Replacing the long-range repulsion in a 14-dot piece of the square lattice by a short-range lower bound

The dots, with one orbital each, lie on a square grid:

 1   2   3   4   5
 6   7   8   9  10
        11
12  13  14

The 17 nearest-neighbour bonds are 1–2–3–4–5, 6–7–8–9–10, 12–13–14, 1–6, 2–7, 3–8, 4–9, 5–10, 8–11 and 11–14. The Hamiltonian is H = −t Σ hᵢⱼ + U Σ nᵢ↑nᵢ↓ + Σ Vᵢⱼnᵢnⱼ, where hᵢⱼ = Σσ (c†ᵢσ cⱼσ + h.c.) hops along a bond. Here t = 1 and U = 6, so energies are in units of t. The last sum has each pair of dots once. At r spacings apart, Vᵢⱼ is 3/r rounded to 0.01.

E₀ is the lowest energy of this finite extended Hubbard model with three electrons. How much of the repulsion can a short-range model keep, while staying below it as an operator?

Bounds are rounded outwards (lower ones down, upper ones up), and the uniform repulsion W is rounded down. Errors come from the printed numbers.

Up to one-body terms the repulsion is ½Σᵢⱼ Vᵢⱼnᵢnⱼ, with Vᵢᵢ = U. Some of its rows are:
dot 1: 6.00, 3.00, 1.50, 1.00, 0.75, 3.00, 2.12, 1.34, 0.95, 0.73, 1.06, 1.00, 0.95, 0.83
dot 2: 3.00, 6.00, 3.00, 1.50, 1.00, 2.12, 3.00, 2.12, 1.34, 0.95, 1.34, 0.95, 1.00, 0.95
dot 3: 1.50, 3.00, 6.00, 3.00, 1.50, 1.34, 2.12, 3.00, 2.12, 1.34, 1.50, 0.83, 0.95, 1.00
dot 4: 1.00, 1.50, 3.00, 6.00, 3.00, 0.95, 1.34, 2.12, 3.00, 2.12, 1.34, 0.71, 0.83, 0.95
dot 5: 0.75, 1.00, 1.50, 3.00, 6.00, 0.73, 0.95, 1.34, 2.12, 3.00, 1.06, 0.60, 0.71, 0.83
dot 6: 3.00, 2.12, 1.34, 0.95, 0.73, 6.00, 3.00, 1.50, 1.00, 0.75, 1.34, 1.50, 1.34, 1.06

Put xᵢ = nᵢ − ρᵢ, with ρ = (0.21, 0.26, 0.15, 0.24, 0.25, 0.16, 0.18, 0.13, 0.2, 0.21, 0.07, 0.23, 0.42, 0.29) rounded from the density of H's numerical ground state and adjusted so that Σxᵢ = 0; all eigenvalues below are on such neutral vectors. If V − W is positive semidefinite on them, dropping ½x·(V − W)x can only lower the energy. This is Onsager's argument, and it leaves the repulsion W and a one-body potential. The simpler model's ground state, tried in the full H, also gives an upper bound. A uniform on-site W can be as large as V's least eigenvalue, 1.615, whose charge pattern is (0.18, −0.34, 0.42, −0.34, 0.18, −0.18, 0.34, −0.47, 0.34, −0.18, 0.12, 0.005, −0.005, −0.06). With W = 1.61, the dropped term's mean in H's numerical ground state is spread over V's eigenvectors as follows.

eigenvalue v | ⟨x²⟩ along it | ½(v − 1.61)⟨x²⟩
1.615 | 0.1829 | 0.0005
2.074 | 0.2163 | 0.050
2.222 | 0.2220 | 0.068
2.474 | 0.2390 | 0.103
2.654 | 0.2082 | 0.109
3.072 | 0.1867 | 0.136
3.596 | 0.2193 | 0.218
3.705 | 0.2157 | 0.226
4.419 | 0.2138 | 0.300
5.141 | 0.1754 | 0.310
6.591 | 0.1377 | 0.343
9.272 | 0.0289 | 0.111
10.481 | 0.0414 | 0.184

A small semidefinite program then chooses, for each of three ranges, a W that is positive semidefinite on neutral vectors and makes that mean nearly least, and V − W ⪰ 0 is checked exactly after rounding. The longest-ranged W is not shown. The table has each entry where some W isn't 0.

dot or pair | V | W on-site | W up to one bond
1 | 6.00 | 2.54 | 4.33
2 | 6.00 | 1.40 | 3.22
3 | 6.00 | 1.45 | 3.57
4 | 6.00 | 1.38 | 2.91
5 | 6.00 | 2.41 | 4.41
6 | 6.00 | 1.75 | 3.49
7 | 6.00 | 1.76 | 2.94
8 | 6.00 | 0.89 | 3.45
9 | 6.00 | 1.65 | 2.70
10 | 6.00 | 2.05 | 4.28
11 | 6.00 | 1.68 | 2.58
12 | 6.00 | 3.56 | 4.35
13 | 6.00 | 1.51 | 3.95
14 | 6.00 | 2.78 | 3.86
1–2 | 3.00 | 0 | 1.02
1–6 | 3.00 | 0 | 1.17
2–3 | 3.00 | 0 | 0.91
2–7 | 3.00 | 0 | 0.32
3–4 | 3.00 | 0 | 0.86
3–8 | 3.00 | 0 | 0.93
4–5 | 3.00 | 0 | 0.86
4–9 | 3.00 | 0 | 0.09
5–10 | 3.00 | 0 | 1.48
6–7 | 3.00 | 0 | 0.61
7–8 | 3.00 | 0 | 0.83
8–9 | 3.00 | 0 | 0.81
8–11 | 3.00 | 0 | 1.00
9–10 | 3.00 | 0 | 0.77
11–14 | 3.00 | 0 | 0.78
12–13 | 3.00 | 0 | 1.36
13–14 | 3.00 | 0 | 1.06

Each interacting model's energy is certified by Cholesky factorization in every spin sector, in about 0.2 s. The best determinant found gives −3.0199, which is 0.0883 above the last row's upper bound. Errors are measured from that bound, as shares of this correlation energy.

W | largest eigenvalue of V − W | dropped term's mean in H's state | Σ⟨nᵢ↑nᵢ↓⟩ in the simpler model | E₀ ≥ | E₀ ≤ | lower bound's error
none (Hartree) | 10.48 | 3.999 | 0.18 | −8.1586 | −1.7322 | 5720%
uniform on-site | 8.87 | 2.159 | 0.11 | −5.8920 | −2.0496 | 3153%
on-site | 8.51 | 1.752 | 0.11 | −5.6663 | −1.9807 | 2897%
up to one bond | 5.32 | 0.461 | 0.02 | −3.6472 | −2.9990 | 610%
up to two bonds | 2.90 | 0.225 | 0.01 | −3.3427 | −3.0973 | 266%
all of V | 0.00 | 0.000 | 0.01 | −3.1083 | −3.1082 | –

A lower bound loses the dropped mean plus whatever the simpler model gains by relaxing: in the row “on-site”, 1.752 + 0.8061 = 2.5581. Cutting V off in the fluctuations x, while keeping the one-body potential, isn't safe. Taking U alone or U and the bonds' Vᵢⱼ as W leaves least eigenvalues of −4.39 and −3.84 in V − W, and gives energies of about −0.320 and −2.338, both above E₀.